Two strictly correlated electrons in a dot of 13 squares

In the continuous plane, the density ρ is constant on unit squares, listed with their lowest corners: A (1,0) 0.1, B (2,0) 0.1, C (1,1) 0.1, D (2,1) 0.1, E (3,1) 0.2, F (4,1) 0.2, G (5,1) 0.1, H (0,2) 0.1, J (2,2) 0.1, K (3,2) 0.3, L (4,2) 0.4, M (5,2) 0.1, P (2,3) 0.1. Pairs at distance d repel with w = 1/d. V is the least mean repulsion of any plan, a joint distribution of the 2 positions with density ρ.

Bounds on V are rounded outwards (lower ones down, upper ones up). Gaps come from the printed numbers.

With ∫rρ = (6.9, 4) and ∫r²ρ ≈ 36.73, the mean d² of a pair is at most about 2(36.73 − 63.61/2) = 9.85, which would need a fixed centre of mass. As w is falling and convex in d², V ≥ 0.318.

A plan on cell centres becomes a continuous one, with the same distances, when all particles slide together across their cells. This one gives V ≤ 0.421:
probability | cells | d² | repulsion, rounded
0.1 | AK | 8 | 0.354
0.1 | BL | 8 | 0.354
0.1 | CL | 10 | 0.316
0.1 | DL | 5 | 0.447
0.1 | EL | 2 | 0.707
0.1 | EM | 5 | 0.447
0.1 | FJ | 5 | 0.447
0.1 | FP | 8 | 0.354
0.1 | GK | 5 | 0.447
0.1 | HK | 9 | 0.333

For a lower bound, take any plan and round each coordinate up or down at random, independently and without bias, to a mesh of spacing h. That adds a variance of h²/6 on average, so if w″ ≤ κ the repulsion rises by at most κh²/6 for each pair and axis, or κh²/3 in all. Lowering 1/d to (3c² − d²)/(2c³) for d < c makes κ = 2/c³. Whatever the plan, each cell's weight goes equally to its corners, giving node occupations m. So for any potential u on the nodes, the rounded plan costs at least the mesh bound, Σmu + min(repulsion − Σu), minimized over all their configurations. For h = 1 and c = 2.7, with an optimal u rounded:
y = 0, x = 1, 2, 3: m = 0.025, 0.05, 0.025; u = 0.032, 0.074, 0.113
y = 1, x = 1, 2, 3, 4, 5, 6: m = 0.05, 0.1, 0.1, 0.1, 0.075, 0.025; u = 0.074, 0.149, 0.225, 0.25, 0.175, 0.099
y = 2, x = 0, 1, 2, 3, 4, 5, 6: m = 0.025, 0.05, 0.075, 0.175, 0.275, 0.2, 0.05; u = 0.007, 0.084, 0.167, 0.288, 0.313, 0.237, 0.116
y = 3, x = 0, 1, 2, 3, 4, 5, 6: m = 0.025, 0.025, 0.05, 0.125, 0.175, 0.125, 0.025; u = 0, 0.074, 0.15, 0.249, 0.274, 0.199, 0.099
y = 4, x = 2, 3: m = 0.025, 0.025; u = 0.098, 0.136
Rounded down, Σmu is 0.4172 and the minimum is −0.0711, with particles at (3, 2) and (5, 2).

Finer meshes, with upper bounds from sliding plans across cells of side h (the best of which stands for V in gap/V), give
h | nodes | c | mesh bound | κh²/3, rounded up | V ≥ | V ≤ | gap/V | time
1 | 25 | 2.7 | 0.346 | 0.034 | 0.312 | 0.421 | 29% | 0.02 s
1/2 | 75 | 2.4 | 0.365 | 0.013 | 0.352 | 0.384 | 8.5% | 0.03 s
1/3 | 151 | 2.3 | 0.3702 | 0.0061 | 0.3641 | 0.3791 | 4.0% | 0.06 s
1/4 | 253 | 2.3 | 0.3709 | 0.0035 | 0.3674 | 0.3773 | 2.6% | 0.1 s
1/6 | 535 | 2.2 | 0.3731 | 0.0018 | 0.3713 | 0.3760 | 1.3% | 0.5 s
1/8 | 921 | 2.1 | 0.37424 | 0.00113 | 0.37311 | 0.37550 | 0.64% | 2 s

Averages over the finest plan (uncertified):
one electron in | its partner's position | distance
A, around (1.5, 0.5) | (4.0, 2.4) | 3.2
B, around (2.5, 0.5) | (4.1, 2.8) | 2.8
C, around (1.5, 1.5) | (4.4, 2.2) | 3.1
D, around (2.5, 1.5) | (4.8, 2.5) | 2.6
E, around (3.5, 1.5) | (3.9, 3.0) | 2.5
F, around (4.5, 1.5) | (2.5, 2.9) | 2.6
G, around (5.5, 1.5) | (3.3, 2.4) | 2.5
H, around (0.5, 2.5) | (3.9, 2.0) | 3.5
J, around (2.5, 2.5) | (4.8, 1.8) | 2.5
K, around (3.5, 2.5) | (3.7, 1.2) | 2.7
L, around (4.5, 2.5) | (2.2, 1.3) | 2.8
M, around (5.5, 2.5) | (3.2, 1.9) | 2.4
P, around (2.5, 3.5) | (4.1, 1.4) | 2.7